Exactly solvable pieces for the mixed-spin (1/2, 3/2) Heisenberg model on the two-sublattice honeycomb lattice

Spins 1/2 (A sites) and 3/2 (B sites) sit on the infinite honeycomb lattice. Its 2D cell has two sites (A, B), and B(−1,0) is B shifted by (−1,0) cells. Each cell's three bonds are equivalent, with J = 1: A–B, A–B(−1,0), A–B(0,−1).
H = Σ J Sᵢ·Sⱼ counts each bond once, with ħ = 1. Bound the ground-state energy per site, e.

Decimal bounds are rounded outwards (lower ones down, upper ones up). Gaps and percentages come from the printed numbers.

Let c be the mean of ⟨S·S⟩ over the bonds. There are 3/2 bonds per site, so e = (3/2)c. An operator inequality on a small piece, averaged over its symmetry copies, constrains c in any state. Minimizing e under such constraints gives a lower bound. A piece's sites are numbered as listed, and a sum of spins shares its letter with its quantum number.

Single bonds allow −5/4 ≤ c ≤ 3/4 for spins 1/2 and 3/2, so e ≥ −15/8, with the optimum c = −5/4.

Stars.
(a) On the three-arm star {A, B, B(−1,0), B(0,−1)}, K = S₂+S₃+S₄ and T = S₁+K give S₁·K = (1/2)T(T+1) − (1/2)K(K+1) − 3/8, with minimum −11/4 at (K, T) = (9/2, 4) (next −9/4 at (7/2, 3), then −7/4 at (5/2, 2)). Its three bonds give 3c ≥ −11/4, which the last optimum's −15/4 violates.
By (a), e = (1/2)(3c) ≥ −11/8, now at c = −11/12.

Trial states give upper bounds.
Put B down and A up in every cell. Then 3 of 3 bonds are antiparallel, so c = −3/4 and e ≤ −9/8 = −1.125.
On each antiparallel bond, with i up and j down, now apply exp(−2iθ SˣᵢSʸⱼ), and write s = sin θ, u = cos θ. These gates commute, and a partner of spin S shortens a site's mean spin by u^(2S). Summing 2S over a site's partners gives m = 9 (A) and 3 (B). With g = uᵐ⁻¹, a gated bond's ⟨S·S⟩ is multiplied by gᵢgⱼ + s(gᵢ + gⱼ):
  c = −(3/4)u¹⁰ − (3/4)su² − (3/4)su⁸
At s = 0.18, c ≈ −0.8851 and e ≤ −1.3276.

Each row keeps the pieces above it, except in the last column. Gaps run from the exact fractions above to the −1.3276 of the gated state, relative to its magnitude.
pieces added | inequalities kept for these pieces (the strongest for each left side) | e ≥ | gap | e ≥ from these and single bonds
single bonds | 2 | −1.8750 | 41% | −1.8750
stars | 1 | −1.3750 | 3.6% | −1.3750

So −1.3750 ≤ e ≤ −1.3276.